Is there a bond in the 14rπ state of BH⁵⁺?

An electron in ℝ³ has H = −½Δ − 5/r_A − 1/r_B in atomic units, with A and B fixed R apart. In ξ = (r_A+r_B)/R and η = (r_B−r_A)/R, the level that becomes 14r in the united atom, 14rπ, has axial angular momentum m = 1, no node in ξ and 12 nodes in η. With its energy E(R), does W = E + 5/R have a well, or dip under its limit at infinite R?

Bounds are rounded outwards (lower ones down, upper ones up), with the well's depth rounded down and distances after "good to" up. The percentage comes from the printed numbers.

The levels 2pπ, 3dπ, … differ only in η nodes and never cross. At large R the first 12 go to A's n = 2 to 12 and B's n = 2, so 14rπ ends at −25/338 on A, with n = 13 and parabolic numbers n₁ = 0, n₂ = 11. There W ≈ −0.07396 + 4/R − 429/(10R²) − 1886/R³ (uncertified), which repels at long range through the charges 1 and 4 of the fragments.

With E = −2p²/R², 2r_Ar_B(H−E) is the sum of X = −∂(ξ²−1)∂ + 1/(ξ²−1) + p²(ξ²−1) − 6Rξ on ξ > 1 and Y = −∂(1−η²)∂ + 1/(1−η²) + p²(1−η²) − 4Rη on |η| < 1. X's lowest eigenvalue α and Y's 13th β grow with p and cancel at the level, so 14rπ lies above a trial energy exactly when α + β > 0 there. On Laguerre and Legendre series, X and Y are diagonal plus a sum of squares. Dropping the squares beyond a cut gives exact floors under α and β, and zeroing the coefficients beyond it gives ceilings.
An uncertified scan of the curve suggests three distances, and their energies the trial value W = −0.057, where p² = 2.5R + 0.0285R²:
R = 100, p² ≈ 535.00: α ≥ −536 and β ≥ 553, so α + β ≥ 17.
R = 120, p² ≈ 710.40: α ≤ −641.7 and β ≤ 641.4, so α + β ≤ −0.3.
R = 140, p² ≈ 908.60: α ≥ −748.5 and β ≥ 749.0, so α + β ≥ 0.5.
So W is under −0.057 at 120 but above it at 100 and 140, and has a minimum between. Shorter cuts at N Laguerre and L Legendre terms show how many that takes:
N | L | W(100) ≥ | W(120) ≤ | W(140) ≥ | well? | time
2 | 23 | −0.14009 | −0.03799 | −0.49258 | undecided | 20 ms
2 | 26 | −0.08882 | −0.04459 | −0.28263 | undecided | 20 ms
2 | 29 | −0.07057 | −0.05084 | −0.12917 | undecided | 20 ms
2 | 32 | −0.06162 | −0.05517 | −0.09984 | undecided | 30 ms
3 | 35 | −0.05287 | −0.05690 | −0.05681 | yes | 40 ms
4 | 38 | −0.05274 | −0.05713 | −0.05675 | yes | 30 ms

Closer triples narrow it. W(122) is at least 7.1×10⁻⁶ under W(120) and 5.4×10⁻⁵ under W(124). W(120.4) is at least 1.2×10⁻⁵ under W(120.2) and 5.8×10⁻⁶ under W(120.6). W(120.28) is at least 3.8×10⁻⁶ under W(120.26) and 4.1×10⁻⁷ under W(120.3). So a minimum lies within 0.02 of 120.28, where W ≤ −0.05719.

Here are more enclosures along 14rπ. The kinetic energy T, and W's slope, which the virial theorem gives as −(W+T)/R from unrounded values, are uncertified.
R | E | W + 25/338 | T | slope
72 | [−0.1165, −0.1164] | [0.0269, 0.0271] | 0.0733 | −0.00036
96 | [−0.1039, −0.1038] | [0.0221, 0.0223] | 0.0740 | −0.00023
122 | [−0.0982, −0.0981] | [0.0167, 0.0169] | 0.0538 | 2.8×10⁻⁵
150 | [−0.0900, −0.0899] | [0.0172, 0.0174] | 0.0544 | 1.4×10⁻⁵
209 | [−0.0801, −0.0800] | [0.0177, 0.0179] | 0.0550 | 5.1×10⁻⁶

To cover the gaps between these points, note that the product RE falls as R grows, with slope −T. So a floor under E at R keeps W ≥ −0.058 inwards as far as (RE + 5)/(−0.058):
E(209) ≥ −0.0801 gives RW ≥ −11.7409, good to 202.5.
E(202.5) ≥ −0.0809 gives RW ≥ −11.38225, good to 196.3.
E(196.3) ≥ −0.0817 gives RW ≥ −11.03771, good to 190.4.
E(190.4) ≥ −0.0825 gives RW ≥ −10.708, good to 184.7.
E(184.7) ≥ −0.0833 gives RW ≥ −10.38551, good to 179.1.
E(179.1) ≥ −0.0842 gives RW ≥ −10.08022, good to 173.8.
E(173.8) ≥ −0.0851 gives RW ≥ −9.79038, good to 168.8.
E(168.8) ≥ −0.086 gives RW ≥ −9.5168, good to 164.1.
E(164.1) ≥ −0.0869 gives RW ≥ −9.26029, good to 159.7.
E(159.7) ≥ −0.0878 gives RW ≥ −9.02166, good to 155.6.
In all, 35 steps reach 0, the shortest 1.6 long at R = 121. W ≥ −0.0574 takes 61 steps (2.1 s). W ≥ −0.05722 takes 104 steps (3.4 s).

So the least W for R ≤ 209 is in [−0.05722, −0.05719], a gap of 2.7% of the depth 0.00111 that comes next. Leaving the well outwards costs at least 0.00111 hartree, as W(209) ≥ −0.05608. Its bottom is at least 0.016 above −25/338, so this well is only metastable.